Local energies for two electrons on the complete bipartite graph of 2 + 3 sites

The bonds ⟨ij⟩ are 1–3, 1–4, 1–5, 2–3, 2–4, 2–5. An up and a down electron hop with amplitude −t, and have energy U on the same site and V on bonded sites. Enclose the lowest eigenvalue E₀ for
  (a) t = 1; U = −8; V = 2
  (b) t = 1; U = 2; V = 3
  (c) t = 2; U = 12; V = −1

Bounds are rounded outwards (lower ones down, upper ones up). Percentages come from the rounded numbers as printed.

(a) Let ψ depend on the particles' sites, in the order named. No off-diagonal element is positive, so by Perron–Frobenius some ground state is nonnegative and has every symmetry. Up to the site permutations (3 4 5), (1 2) and (3 4), and exchanging the electrons, the amplitudes (with their weights) are ψ₁ on [1,1] (2), ψ₂ on [1,2] (2), ψ₃ on [1,3] (12), ψ₄ on [3,3] (3), ψ₅ on [3,4] (6). The weight w counts the configurations that share an amplitude. H is symmetric for the squared norm Σ wψ², and ⟨H⟩ = Σ wψ(Hψ)/Σ wψ². On the amplitudes, H acts as
  (Hψ)₁ = −8ψ₁ − 6ψ₃
  (Hψ)₂ = −6ψ₃
  (Hψ)₃ = −ψ₁ − ψ₂ + 2ψ₃ − ψ₄ − 2ψ₅
  (Hψ)₄ = −4ψ₃ − 8ψ₄
  (Hψ)₅ = −4ψ₃
The row sums are −14, −6, −3, −12, −4, so E₀ ≥ −14 (Gershgorin).

For any positive ψ, the lowest level is a weighted average of the entry-by-entry ratios Hψ/ψ, as the overlap of ψ with that nonnegative ground state shows. So the least ratio is a lower bound (Barta), while ⟨H⟩ is an upper bound. ψ = (5, 1, 1, 3, 1) gives Hψ = (−46, −6, −9, −28, −4), with ratios of about −9.2, −6, −9, −9.33, −4. The least gives E₀ ≥ −28/3 ≥ −9.3334, and ⟨H⟩ = (−460 − 12 − 108 − 252 − 24)/(50 + 2 + 12 + 27 + 6) = −856/97 ≤ −8.8247.

ψ = (16, 2, 3, 11, 2) gives Hψ = (−146, −18, −27, −100, −12), with ratios of about −9.125, −9, −9, −9.09, −6. The least gives E₀ ≥ −73/8 = −9.125, and ⟨H⟩ = (−4672 − 72 − 972 − 3300 − 144)/(512 + 8 + 108 + 363 + 24) = −1832/203 ≤ −9.0246.

ψ = (51, 6, 9, 34, 4) gives Hψ = (−462, −54, −81, −308, −36), with ratios of about −9.06, −9, −9, −9.06, −9. The least gives E₀ ≥ −154/17 ≥ −9.0589, and ⟨H⟩ = (−47124 − 648 − 8748 − 31416 − 864)/(5202 + 72 + 972 + 3468 + 96) = −2960/327 ≤ −9.0519.

Hence −9.0589 ≤ E₀ ≤ −9.0519, a gap of 0.67% of the trial energy's depth below the best unsymmetrized configuration (at −8). Numerically (uncertified) E₀ ≈ −9.05203, so the lower bound has 98% of the slack.

(b) Now
  (Hψ)₁ = 2ψ₁ − 6ψ₃
  (Hψ)₂ = −6ψ₃
  (Hψ)₃ = −ψ₁ − ψ₂ + 3ψ₃ − ψ₄ − 2ψ₅
  (Hψ)₄ = −4ψ₃ + 2ψ₄
  (Hψ)₅ = −4ψ₃
The row sums are −4, −6, −2, −2, −4, so E₀ ≥ −6.

ψ = (4, 5, 3, 3, 4) gives Hψ = (−10, −18, −11, −6, −12), with ratios of about −2.5, −3.6, −3.67, −2, −3. The least gives E₀ ≥ −11/3 ≥ −3.6667, and ⟨H⟩ = (−80 − 180 − 396 − 54 − 288)/(32 + 50 + 108 + 27 + 96) = −998/313 ≤ −3.1884.

ψ = (6, 9, 5, 4, 6) gives Hψ = (−18, −30, −16, −12, −20), with ratios of about −3, −3.33, −3.2, −3, −3.33. The least gives E₀ ≥ −10/3 ≥ −3.3334, and ⟨H⟩ = (−216 − 540 − 960 − 144 − 720)/(72 + 162 + 300 + 48 + 216) = −430/133 ≤ −3.2330.

ψ = (39, 63, 34, 26, 42) gives Hψ = (−126, −204, −110, −84, −136), with ratios of about −3.23, −3.24, −3.24, −3.23, −3.24. The least gives E₀ ≥ −68/21 ≥ −3.2381, and ⟨H⟩ = (−9828 − 25704 − 44880 − 6552 − 34272)/(3042 + 7938 + 13872 + 2028 + 10584) ≤ −3.2360.

Hence −3.2381 ≤ E₀ ≤ −3.2360, a gap of 0.065% of the trial energy's depth below the best unsymmetrized configuration (at 0). Numerically E₀ ≈ −3.23607, so the lower bound has 97% of the slack.

(c) Now
  (Hψ)₁ = 12ψ₁ − 12ψ₃
  (Hψ)₂ = −12ψ₃
  (Hψ)₃ = −2ψ₁ − 2ψ₂ − ψ₃ − 2ψ₄ − 4ψ₅
  (Hψ)₄ = −8ψ₃ + 12ψ₄
  (Hψ)₅ = −8ψ₃
The row sums are 0, −12, −11, 4, −8, so E₀ ≥ −12.

ψ = (3, 5, 4, 2, 4) gives Hψ = (−12, −48, −40, −8, −32), with ratios −4, −9.6, −10, −4, −8. The least gives E₀ ≥ −10, and ⟨H⟩ = (−72 − 480 − 1920 − 48 − 768)/(18 + 50 + 192 + 12 + 96) = −411/46 ≤ −8.9347.

ψ = (6, 13, 10, 4, 9) gives Hψ = (−48, −120, −92, −32, −80), with ratios of about −8, −9.23, −9.2, −8, −8.89. The least gives E₀ ≥ −120/13 ≥ −9.2308, and ⟨H⟩ = (−576 − 3120 − 11040 − 384 − 4320)/(72 + 338 + 1200 + 48 + 486) = −1215/134 ≤ −9.0671.

ψ = (39, 90, 68, 26, 60) gives Hψ = (−348, −816, −618, −232, −544), with ratios of about −8.92, −9.07, −9.09, −8.92, −9.07. The least gives E₀ ≥ −309/34 ≥ −9.0883, and ⟨H⟩ = (−27144 − 146880 − 504288 − 18096 − 195840)/(3042 + 16200 + 55488 + 2028 + 21600) ≤ −9.0714.

Hence −9.0883 ≤ E₀ ≤ −9.0714, a gap of 0.21% of the trial energy's depth below the best unsymmetrized configuration (at −1). Numerically E₀ ≈ −9.0715, so the lower bound has over 99% of the slack.